Two-electron density-matrix bounds for HSiO⁻ with O–Si–H at 165°, (6e, 6o)

The model geometry is Cs, with these bond lengths in Å: Si–O 1.58; Si–H 1.65. Angle: H–Si–O 107°. From there the angle O–Si–H is set to 165°. H is the Coulomb Hamiltonian of 6 electrons in the 6 natural orbitals of a ¹A′ CASSCF/cc-pVDZ solution, with 9 inner orbitals (8 a′, 1 a″) kept full. This finite model is defined by its integrals in double precision, and its lower bounds say nothing about the continuum.

Orbitals (Cs labels; main atomic weights; outer means beyond the valence shells):
1 (a′): σ(Si–H); H 1s 56%, Si 3p 35%
2 (a′): mixed; O 2p 74%, Si 3p 13%
3 (a″): π(Si–O); O 2p 77%, Si 3p 22%
4 (a′): mixed; Si 3p 48%, O 2p 18%
5 (a″): π*(Si–O); Si 3p 64%, O 2p 21%, non-valence 15%
6 (a′): partly outer

The determinant Φ with occupations |222000⟩ lies at −364.2316 hartree. E is H's lowest singlet eigenvalue, in millihartree (mEh) from there, and −E will be called the correlation energy. How closely does each positivity condition bound E, and what does it forbid?

Energy bounds are rounded outwards (lower ones down, upper ones up). The gaps and percentages that follow come from the printed numbers, and are rounded down where marked ≥.

⟨H⟩ is linear in the one- and two-electron density matrices (the moments), so its minimum under conditions that every state obeys is a lower bound, here certified in interval arithmetic. The minimizing moments are called the optimum. With annihilators a, occupations n = a†a and their total N, ⟨B†B⟩ ≥ 0 for any linear combination B of monomials aa (D), a†a† (Q) or a†a (G). For aaa (T1) or a†aa (T2), the three-electron terms cancel in ⟨B†B + BB†⟩ ≥ 0. The moments are spin-invariant, and obey the sum rules ⟨X(N − 6)⟩ = ⟨XS_z⟩ = 0 for X = 1 or a†a. So the 6 electrons form 6 singlet and 9 triplet pairs, as do the 6 holes. The 204 distinct moments fill blocks of these sizes.
operators | A′ | A″
D, Q, spin 0 | 13 | 8
D, Q, spin 1 | 7 | 8
G, spin 0 | 20 | 16
G, spin 1 | 20 | 16
T1, spin 1/2 | 36 | 34
T1, spin 3/2 | 8 | 12
T2, spin 1/2 | 112 | 104
T2, spin 3/2 | 44 | 46

H couples Φ by V = 218 mEh to a function with occupations |211110⟩ that lies Δ = 1195 above it, so those two alone reach about Δ/2 − √(V² + Δ²/4) = −39. Full CI (95 ¹A′ functions) gives a state Ψ with the leading weights |222000⟩ 0.930, |211110⟩ 0.019, |220020⟩ 0.017, |202200⟩ 0.012, |022101⟩ 0.0049, |022200⟩ 0.0047 and occupations 1.970, 1.945, 1.941, 0.066, 0.059, 0.019. Ψ proves E ≤ −94.617 and is numerically exact, so a lower bound's gap to that is its own slack. Among cheaper upper bounds, CISD (31 functions) gives −89.4, CISDT (64 functions) gives −90.9 and CISDTQ (89 functions) gives −94.569.

In the ladder, Pauli caps each spin orbital at one electron. An eigenvalue is the least value of a condition's mean square over B with coefficients of norm 1, and the last column has those below −10⁻⁵ of the next two conditions, at each optimum.
conditions | E ≥ | gap | gap over −E | seconds | eigenvalues
D | −2618 | 2523.383 | 2667% | 0.02 | Q −2.0, G −6.0
D+Pauli | −2087 | 1992.383 | 2106% | 0.02 | Q −1.0, G −3.9
DQ | −310 | 215.383 | 228% | 0.03 | G −0.53, T1 −0.25
DG | −99.99 | 5.373 | 5.7% | 0.04 | Q −0.027, T1 −0.025
DQG | −98.15 | 3.533 | 3.7% | 0.05 | T1 −0.0054, T2 −0.0093
DQG+T1 | −96.72 | 2.103 | 2.2% | 0.1 | T2 −0.0022
DQG+T2 | −95.220 | 0.603 | 0.64% | 0.5 | T1 −0.00001
DQG+T1+T2 | −95.218 | 0.601 | 0.64% | 0.6 | –

D alone lets orbital 1 [σ(Si–H)] hold 2.65 electrons, and Pauli closes 21% of the D gap.

The D+Pauli optimum violates Q, for example on orbital 1 [σ(Si–H)]. For B = a†₁↑a†₁↓, B†B = (1−n₁↑)(1−n₁↓) = 1 − n₁↑ − n₁↓ + n₁↑n₁↓ has the mean 0.013 in Ψ, but −0.630 in that optimum. In all, Q closes 89% of the D+Pauli gap. Imposing this inequality alone gives E ≥ −1924, or 9.2% of the gain from Q.

The DQ optimum violates G, for example on orbitals 2 [mixed], 3 [π(Si–O)], 4 [mixed] and 5 [π*(Si–O)]. Take B₁ = a†₅↓a₃↓, B₂ = a†₄↑a₂↑ and B₃ = a†₃↑a₅↑.
rounded mean of | Ψ | DQ
B₁†B₁ = n₃↓(1−n₅↓) = n₃↓ − n₃↓n₅↓ | 0.969 | 0.885
B₂†B₂ = n₂↑(1−n₄↑) = n₂↑ − n₂↑n₄↑ | 0.963 | 0.876
B₃†B₃ = (1−n₃↑)n₅↑ = n₅↑ − n₃↑n₅↑ | 0.029 | 0.115
B₁†B₂ = a†₃↓a₅↓a†₄↑a₂↑ = −a†₃↓a†₄↑a₅↓a₂↑ | −0.014 | −0.002
B₁†B₃ = a†₃↓a₅↓a†₃↑a₅↑ = a†₃↑a†₃↓a₅↓a₅↑ | −0.130 | −0.322
B₂†B₃ = a†₂↑a₄↑a†₃↑a₅↑ = a†₂↑a†₃↑a₅↑a₄↑ | 0.054 | 0.304
For B = B₁ − B₂ + 3B₃, the last column gives ⟨B†B⟩ = 0.885 + 0.876 + 9×0.115 + 2×0.002 − 6×0.322 − 6×0.304 = −0.956, against 1.117 in Ψ. In all, G closes 98% of the DQ gap. Imposing this 3×3 block alone gives E ≥ −294.1, or 7.5% of the gain from G. All of G on these 4 orbitals gives E ≥ −247.5, or 30% of that gain.

The DG optimum violates Q, for example on orbitals 3 [π(Si–O)] and 5 [π*(Si–O)]. Take B₁ = a†₅↑a†₅↓ and B₂ = a†₃↑a†₃↓.
rounded mean of | Ψ | DG
B₁†B₁ = (1−n₅↑)(1−n₅↓) = 1 − n₅↑ − n₅↓ + n₅↑n₅↓ | 0.959 | 0.960
B₂†B₂ = (1−n₃↑)(1−n₃↓) = 1 − n₃↑ − n₃↓ + n₃↑n₃↓ | 0.019 | 0.017
B₁†B₂ = a₅↓a₅↑a†₃↑a†₃↓ = a†₃↑a†₃↓a₅↓a₅↑ | −0.130 | −0.145
In the last column the cross term's size exceeds the Cauchy–Schwarz limit √(0.960×0.017) = 0.128. For B = B₁ + 6B₂, ⟨B†B⟩ = 0.960 + 36×0.017 − 12×0.145 = −0.168, against 0.083 in Ψ. In all, Q closes 34% of the DG gap. Imposing this 2×2 block alone gives E ≥ −99.79, or 11% of the gain from Q. All of Q on these 2 orbitals gives E ≥ −99.75, or 13% of that gain.

The DQG optimum violates T1, for example on orbitals 1 [σ(Si–H)], 3 [π(Si–O)] and 5 [π*(Si–O)]. For B = a₅↑a₃↑a₁↑ (braces are anticommutators), {B†, B} = n₁↑n₃↑n₅↑ + (1−n₁↑)(1−n₃↑)(1−n₅↑) = 1 − n₁↑ − n₃↑ − n₅↑ + n₁↑n₃↑ + n₁↑n₅↑ + n₃↑n₅↑ has the mean 0.0009 in Ψ, but −0.0014 in that optimum. In all, T1 closes 40% of the DQG gap. Imposing this inequality alone gives E ≥ −98.08, or 4.9% of the gain from T1. All of T1 on these 3 orbitals gives E ≥ −98.08, or 4.9% of that gain.

The DQG optimum violates T2, for example on orbitals 3 [π(Si–O)], 4 [mixed] and 5 [π*(Si–O)]. For B = a†₄↓a₅↑a₃↑, {B†, B} = n₃↑(1−n₄↓)n₅↑ + (1−n₃↑)n₄↓(1−n₅↑) = n₄↓ − n₃↑n₄↓ + n₃↑n₅↑ − n₄↓n₅↑ has the mean 0.0006 in Ψ, but −0.0016 in that optimum. In all, T2 closes 83% of the DQG gap. Imposing this inequality alone gives E ≥ −98.08, or 2.4% of the gain from T2. All of T2 on these 3 orbitals gives E ≥ −98.00, or 5.1% of that gain.

The DQG+T1 optimum violates T2, for example on orbitals 1 [σ(Si–H)], 3 [π(Si–O)], 4 [mixed], 5 [π*(Si–O)] and 6 [partly outer]. Take B₁ = a†₁↓a₄↑a₃↑, B₂ = a†₄↓a₅↑a₄↑, B₃ = a†₆↓a₆↑a₅↑ and B₄ = a†₃↓a₅↑a₃↑, with {B₁†, B₃} = 0.
rounded mean of | Ψ | DQG+T1
{B₁†, B₁} = (1−n₁↓)n₃↑n₄↑ + n₁↓(1−n₃↑)(1−n₄↑) = n₁↓ − n₁↓n₃↑ − n₁↓n₄↑ + n₃↑n₄↑ | 0.032026 | 0.031530
{B₂†, B₂} = n₄↑(1−n₄↓)n₅↑ + (1−n₄↑)n₄↓(1−n₅↑) | 0.011231 | 0.011708
{B₃†, B₃} = n₅↑n₆↑(1−n₆↓) + (1−n₅↑)(1−n₆↑)n₆↓ | 0.005558 | 0.005191
{B₄†, B₄} = n₃↑(1−n₃↓)n₅↑ + (1−n₃↑)n₃↓(1−n₅↑) | 0.001358 | 0.001495
{B₁†, B₂} = −[n₄↑ + (1−n₄↑)]a†₃↑a†₄↓a₅↑a₁↓ = −a†₃↑a†₄↓a₅↑a₁↓ | 0.002029 | 0.001695
{B₁†, B₄} = −[n₃↑ + (1−n₃↑)]a†₃↓a†₄↑a₅↑a₁↓ = −a†₃↓a†₄↑a₅↑a₁↓ | 0.001868 | 0.002602
{B₂†, B₃} = −[n₅↑ + (1−n₅↑)]a†₄↑a†₆↓a₆↑a₄↓ = −a†₄↑a†₆↓a₆↑a₄↓ | 0.004995 | 0.004673
{B₂†, B₄} = [n₅↑ + (1−n₅↑)]a†₃↓a†₄↑a₄↓a₃↑ = a†₃↓a†₄↑a₄↓a₃↑ | 0.002612 | 0.002804
{B₃†, B₄} = −[n₅↑ + (1−n₅↑)]a†₃↓a†₆↑a₆↓a₃↑ = −a†₃↓a†₆↑a₆↓a₃↑ | −0.000306 | −0.000436
For B = B₁ + 6B₂ − 7B₃ − 15B₄, the last column gives ⟨B†B + BB†⟩ = 0.031530 + 36×0.011708 + 49×0.005191 + 225×0.001495 + 12×0.001695 − 30×0.002602 − 84×0.004673 − 180×0.002804 − 210×0.000436 = −0.002780, against 0.028542 in Ψ. In all, T2 closes 71% of the DQG+T1 gap. Imposing this 4×4 block alone gains next to nothing. All of T2 on these 5 orbitals gains next to nothing.

The optima's moments, here and above, are uncertified. In this selection, n with no arrow counts both spins, and S is an orbital's spin.
rounded mean of | Ψ | DQG+T1+T2 | DQG+T1 | DQG | DQ
n₁ | 1.970 | 1.970 | 1.969 | 1.968 | 1.967
n₂ | 1.945 | 1.943 | 1.942 | 1.940 | 1.761
n₃ | 1.941 | 1.940 | 1.937 | 1.934 | 1.770
n₄ | 0.066 | 0.067 | 0.070 | 0.071 | 0.233
n₅ | 0.059 | 0.060 | 0.063 | 0.066 | 0.230
n₆ | 0.019 | 0.019 | 0.019 | 0.020 | 0.039
a†₅↑a†₅↓a₃↓a₃↑ | −0.130 | −0.131 | −0.135 | −0.137 | −0.322
a†₄↑a†₄↓a₂↓a₂↑ | −0.107 | −0.110 | −0.111 | −0.113 | −0.289
a†₄↑a†₄↓a₁↓a₁↑ | −0.068 | −0.068 | −0.069 | −0.072 | −0.065
S₃·S₅ | −0.015 | −0.014 | −0.016 | −0.015 | −0.002
S₂·S₄ | −0.013 | −0.012 | −0.014 | −0.013 | −0.006

So −95.218 ≤ E ≤ −94.617. CISD provably holds at least 89.4/98.15 ≥ 91.0% of the correlation energy by DQG, and 89.4/95.218 ≥ 93.8% by DQG+T1+T2.